Combining N-representability conditions on a budget: the valence electrons of AlAs at 2.60 Å

AlAs, with its nuclei 2.60 Å apart along z. We keep 8 electrons in 8 delocalized RHF/def2-SVP orbitals, named by their main parts, and freeze the other 38. Filled in the mean field: 1 = s(As), 2 = s(Al), 3 = πx(Al–As), 4 = πy(Al–As). Empty: 5 = pz(As) − pz(Al), 6 = πx*(Al–As), 7 = πy*(Al–As), 8 = pz(As) + pz(Al).

H = Σ h_pq E_pq + ½ Σ (pq|rs)(E_pq E_rs − δ_qr E_ps), where E_pq = a_p†a_q + b_p†b_q, and a and b annihilate up and down electrons. Our bounds are for this finite model, defined by these rounded integrals, with h_pq = h_qp, (pq|rs) = (qp|rs) = (rs|pq) and all others zero. Repulsion integrals under 15 were replaced by their mean field. All energies are in millihartree.
h11 = −2804, h22 = −2069, h33 = −2227, h44 = −2227, h55 = −2098, h66 = −1755, h77 = −1755, h88 = −1953, h12 = 116, h15 = 63, h18 = 187, h25 = 288, h28 = −127, h36 = 204, h47 = 204, h58 = −273
(11|11) = 417, (11|22) = 235, (11|33) = 347, (11|44) = 347, (11|55) = 297, (11|66) = 229, (11|77) = 229, (11|88) = 311, (22|22) = 319, (22|33) = 222, (22|44) = 222, (22|55) = 267, (22|66) = 285, (22|77) = 285, (22|88) = 269, (33|33) = 326, (33|44) = 293, (33|55) = 258, (33|66) = 227, (33|77) = 213, (33|88) = 269, (44|44) = 326, (44|55) = 258, (44|66) = 213, (44|77) = 227, (44|88) = 269, (55|55) = 281, (55|66) = 241, (55|77) = 241, (55|88) = 278, (66|66) = 281, (66|77) = 253, (66|88) = 246, (77|77) = 281, (77|88) = 246, (88|88) = 293
(12|12) = 35, (13|13) = 67, (14|14) = 67, (15|15) = 54, (16|16) = 16, (17|17) = 16, (18|18) = 41, (25|25) = 61, (26|26) = 54, (27|27) = 54, (28|28) = 37, (34|34) = 17, (36|36) = 49, (47|47) = 49, (58|58) = 69
(11|12) = −41, (11|18) = −45, (11|25) = −72, (11|28) = 16, (11|36) = −67, (11|47) = −67, (11|58) = 79, (22|12) = 33, (22|15) = −20, (22|25) = 26, (22|28) = 27, (22|36) = 32, (22|47) = 32, (22|58) = −39, (33|12) = −27, (33|18) = −31, (33|25) = −50, (33|28) = 17, (33|36) = −54, (33|47) = −44, (33|58) = 51, (44|12) = −27, (44|18) = −31, (44|25) = −50, (44|28) = 17, (44|36) = −44, (44|47) = −54, (44|58) = 51, (55|25) = −15, (55|58) = 15, (66|12) = 24, (66|15) = −18, (66|25) = 17, (66|28) = 27, (66|36) = 27, (66|47) = 21, (66|58) = −25, (77|12) = 24, (77|15) = −18, (77|25) = 17, (77|28) = 27, (77|36) = 21, (77|47) = 27, (77|58) = −25, (88|15) = −23, (88|18) = −23, (88|25) = −24, (88|28) = 23, (88|58) = 18
(12|15) = −30, (12|25) = 23, (12|28) = 19, (12|36) = 34, (12|47) = 34, (12|58) = −39, (13|16) = −25, (13|26) = 25, (14|17) = −25, (14|27) = 25, (15|18) = 29, (15|28) = −27, (15|36) = −16, (15|47) = −16, (15|58) = 18, (23|26) = 17, (24|27) = 17, (25|28) = −15, (25|36) = 32, (25|47) = 32, (25|58) = −50, (36|47) = 39, (36|58) = −44, (47|58) = −44

What is the best lower bound on the energy E of the lowest singlet that we can find, if the conditions that we add to P, Q and G may cost 8000 in all? The variational 2-RDM (two-electron reduced density matrix) lower bound, or bootstrap, is a semidefinite program. Its unknowns are the one- and two-body moments (expectation values), and it minimizes ⟨H⟩ under conditions that the true state meets. The moments that it finds, the minimizer, need not be those of any state. They can be taken real, and averaged over spin rotations and the changes of orbitals' signs that leave H unchanged. We start with the sum rules ⟨N⟩ = 8, ⟨E_pq N⟩ = 8⟨E_pq⟩ and ⟨S²⟩ = 0, and with ⟨O†O⟩ ≥ 0 for every O that removes two electrons (the P condition), adds two (Q) or moves one (G).

For orbital 1, say, α1 = a1†a1, β1 = b1†b1, α1′ = 1 − α1, n1 = E11, m1 = 2 − n1, q1 = n1 − 1, S1 is its spin, and d1 projects on double occupation. A configuration lists the number of electrons in each orbital. The upper bound comes from a trial state, here the lowest singlet eigenvector, at −11113.401. Its main configurations, with their weights rounded down, are 22112000 75.2%, 22012100 7.4%, 22102010 7.4%, 22111001 4.1%, 20112200 0.80%, 20112020 0.80%. Numbers are computed in floating point unless they are called proved. Proved bounds are rounded outwards. Unproved energies and gains can be off by 1 in their last digit, as we round them so that they add up. Working uses the printed numbers, an expectation value given without working uses the unrounded moments, and a 0 may be a small number rounded.

P, Q and G give −11135.991, which leaves a gap of 22.590. We show a few of the moments, rounded, in units of 10⁻³. We mostly pick ones that differ a lot from the trial state's, or that a test below depends on.
moment | meaning | trial state | minimizer
d6 | πx*(Al–As) doubly occupied | 10 | 34
m5 | holes in orbital 5 | 65 | 498
m1n8 | holes in s(As) times electrons in orbital 8 | 12 | 50
m2n6 | holes in s(Al) times electrons in πx*(Al–As) | 46 | 148
m5n8 | holes in orbital 5 times electrons in orbital 8 | 83 | 118
S3·S4 | spin correlation of πx(Al–As) and πy(Al–As) | −621 | −230
E52 | an electron from s(Al) to orbital 5 | −4 | −76
Against the trial state, the minimizer changes the terms of H that move no electrons by +16.78. Among the others, it saves most on moving an electron from s(Al) to orbital 5 (−14.85), then two electrons from πx(Al–As) and πy(Al–As) to πx*(Al–As) and πy*(Al–As) (−14.39), then two electrons from πx(Al–As) and orbital 5 to πx*(Al–As) and orbital 8 (−11.07).

Erdahl's T1 condition is ⟨O†O + OO†⟩ ≥ 0 for any sum O of products of three annihilators. The three-body terms cancel. T2 is like T1, but for products of a creator followed by two annihilators. The negative eigenvalues of the whole T1 matrix, over spin orbitals, add up to −1035 in those units, with most weight on products of the orbitals 236 (8%), 247 (8%), 356 (5%) and 457 (5%). Those of T2 add up to −3820, led by 6†47 (3%), 7†36 (3%), 6†36 (3%) and 7†47 (3%).

To find the numbered tests, we scan thousands of simple inequalities at the minimizer, and pick a few that it breaks, favouring short ones with a large estimated gain.

(1) X = α1′ + α5′ − α8 takes integer values, so X(X − 1) ≥ 0.
⟨½X(X − 1)⟩ = ⟨α8 + α1′α5′ − α1′α8 − α5′α8⟩ = 42 + 6 − 15 − 37 = −4, which is impossible. The trial state gives 2.7.

(2) This tests the amplitude for moving an electron from πx(Al–As) to πx*(Al–As) with the T2 operators u = b6†a3a6 and v = b3†a3a6, writing (u,v) for ⟨u†v + vu†⟩.
(u,u) = ⟨α3α6β6′ + α3′α6′β6⟩ = ⟨β6 + α3α6 − α3β6 − α6β6⟩ = 62 + 1 − 14 − 34 = 15
(v,v) = ⟨α3β3′α6 + α3′β3α6′⟩ = ⟨β3 − α3β3 + α3α6 − β3α6⟩ = 583 − 273 + 1 − 14 = 297
(u,v) = ⟨b6†b3 − b6†b3α3 − b6†b3α6⟩ = −75 − 26 − (−4) = −97
For O = 3u + v, (O,O) = 9(15) + 297 + 6(−97) = −150, which is impossible. The trial state gives 21.4.

(3) X = α3 + α6 − α2′ takes integer values, so X(X − 1) ≥ 0.
⟨½X(X − 1)⟩ = ⟨α2′ − α2′α3 − α2′α6 + α3α6⟩ = 68 − 41 − 37 + 1 = −9, which is impossible. The trial state gives 7.4.

(4) This tests the amplitude for moving an electron from πx(Al–As) to πx*(Al–As) with the T2 operators u = b6†a3a6, v = b3†a3a6 and w = b7†a3a7.
(u,u) = ⟨α3α6β6′ + α3′α6′β6⟩ = ⟨β6 + α3α6 − α3β6 − α6β6⟩ = 62 + 1 − 14 − 34 = 15
(v,v) = ⟨α3β3′α6 + α3′β3α6′⟩ = ⟨β3 − α3β3 + α3α6 − β3α6⟩ = 583 − 273 + 1 − 14 = 297
(w,w) = ⟨α3α7β7′ + α3′α7′β7⟩ = ⟨β7 + α3α7 − α3β7 − α7β7⟩ = 62 + 19 − 48 − 34 = −1, which is already impossible
(u,v) = ⟨b6†b3 − b6†b3α3 − b6†b3α6⟩ = −75 − 26 − (−4) = −97
(u,w) = ⟨−a6†b7†b6a7⟩ = 8
(v,w) = ⟨−a6†b7†b3a7⟩ = 6
For O = 3u + v − w, (O,O) = 9(15) + 297 + (−1) + 6(−97) − 6(8) − 2(6) = −211, which is impossible. The trial state gives 23.3.

Braces limit O to some orbitals. Three sets in braces give the orbitals for each of O's three factors. Doublet or quartet limits O to that spin. We can ask that a few orbitals have a positive reduced density matrix, with only the electron numbers and spins that the other orbitals can complete. Its higher moments are new unknowns, shared with any other condition on those orbitals.
A condition's cost is its number of Lagrange multipliers: one for an equation or inequality, and r(r + 1)/2 for each spin block with r rows, which makes 6304 for P, Q and G. Its least eigenvalue is that of its matrix at the current minimizer, in the moments' units, with a row for each distinct product of operators. Its gain is the rise in the bound when we add it and solve again. A density matrix has a row for each allowed state. Higher moments are chosen to make the least eigenvalue as large as possible, even where kept conditions share them.
These are the candidates, each tried on its own. Some come from the tests. The others are of types drawn at random, with any orbitals picked from many choices for a large estimated gain, at this minimizer or at the one with another candidate added.
condition | cost | least eigenvalue | gain
(a) (4) alone | 1 | – | 0.410
(b) (3) for every choice of orbitals | 56 | – | 0.803
(c) density matrix of {1,2,5,8} | 945 | −0.75 | 8.456
(d) density matrix of {3,4,6,7} | 945 | −0.86 | 4.342
(e) T2 on {3,4,6,7}†{3,4}{3,6,7} | 1200 | −30 | 2.612
(f) quartet T1 | 1596 | −12 | 3.140
(g) T1 on {2,5,6}{2,5,6,8}{1,3,4,5,6,8} | 2398 | −19 | 2.293
(h) T1 on {1,2,4,5,7,8} | 2695 | −22 | 3.750

Do the gains add? We try some pairs.
conditions | cost | sum of their gains | gain together
(a) and (d) | 946 | 4.752 | 4.342
(a) and (f) | 1597 | 3.550 | 3.423
(b) and (c) | 1001 | 9.259 | 8.874
(b) and (e) | 1256 | 3.415 | 2.942
(b) and (f) | 1652 | 3.943 | 3.140
(b) and (h) | 2751 | 4.553 | 3.801
(c) and (e) | 2145 | 11.068 | 10.875
(c) and (h) | 3640 | 12.206 | 9.425
(d) and (f) | 2541 | 7.482 | 7.201
(d) and (g) | 3343 | 6.635 | 5.886
(e) and (h) | 3895 | 6.362 | 5.604
(g) and (h) | 5093 | 6.043 | 5.421
Of these pairs, (c) and (h) overlap most, by 2.781. No pair gains much more than its parts.

These are all the combinations that fit the budget and leave no room for another candidate.
conditions | cost | sum of their gains | gain together
(a), (b), (c), (d), (e), (f) and (g) | 7141 | 22.056 | 13.200
(a), (b), (c), (d), (e), (f) and (h) | 7438 | 23.513 | 13.249
(a), (b), (c), (d), (g) and (h) | 7040 | 20.054 | 12.823
(a), (b), (c), (e), (g) and (h) | 7295 | 18.324 | 11.835
(a), (b), (c), (f), (g) and (h) | 7691 | 18.852 | 10.879
(a), (b), (d), (e), (g) and (h) | 7295 | 14.210 | 7.965
(a), (b), (d), (f), (g) and (h) | 7691 | 14.738 | 8.781
(a), (b), (e), (f), (g) and (h) | 7946 | 13.008 | 7.531
We keep (a), (b), (c), (d), (e), (f) and (h). Adding up the separate gains would have made the same choice.

The gap is now 9.341. What is still wrong with the minimizer? The unit is now 10⁻⁴.
moment | meaning | trial state | minimizer
m5 | holes in orbital 5 | 648 | 2395
q3 | excess electrons in πx(Al–As) | −836 | 80
S3·S5 | spin correlation of πx(Al–As) and orbital 5 | −1 | −597
E52 | an electron from s(Al) to orbital 5 | −43 | −318
E63E74 | electrons from πx(Al–As) to πx*(Al–As) and from πy(Al–As) to πy*(Al–As) | 646 | −23
Against the trial state, the minimizer changes the terms of H that move no electrons by +12.73. Among the others, it saves most on moving an electron from s(Al) to orbital 5 (−6.16), then two electrons from πx(Al–As) and πy(Al–As) to πx*(Al–As) and πy*(Al–As) (−5.22), then two electrons from πy(Al–As) and orbital 5 to πy*(Al–As) and orbital 8 (−4.24).

The negative eigenvalues of T1 add up to −1183, led by 236 (17%), 336 (9%), 237 (8%) and 458 (5%). Those of T2 add up to −6873, led by 3†45 (4%), 2†23 (4%), 1†12 (3%) and 2†26 (3%).

T2′ extends T2 by letting each of its two squares add its own single annihilators, on any of the same orbitals, to O.
Leaving out each addition in turn would lose 0.000, 0.000, 4.804, 1.122, 0.000, 0.865 and 0.050. So T2 on {3,4,6,7}†{3,4}{3,6,7}, for one, could now be dropped. For comparison, P, Q and G would leave 12.796 with all of T1 at a cost of 15792, or 0.839 with all of T2′ at a cost of 164856.

For the conditions that we kept, the Lagrange multipliers write H as a constant plus terms with nonnegative expectation values (a sum-of-squares certificate, too long to print). Rounding them and the trial state, checking in exact arithmetic and rounding the result outwards proves −11122.743 ≤ E ≤ −11113.401.
Evaluating the certificate in the trial state shows where the remaining gap is, rounded so as to add up: 0.188 in P, 1.136 in Q, 5.403 in G, 1.285 in the density matrix of {1,2,5,8}, 0.567 in the density matrix of {3,4,6,7}, 0.574 in quartet T1 and 0.188 in T1 on {1,2,4,5,7,8}. The other conditions have under 0.001 each.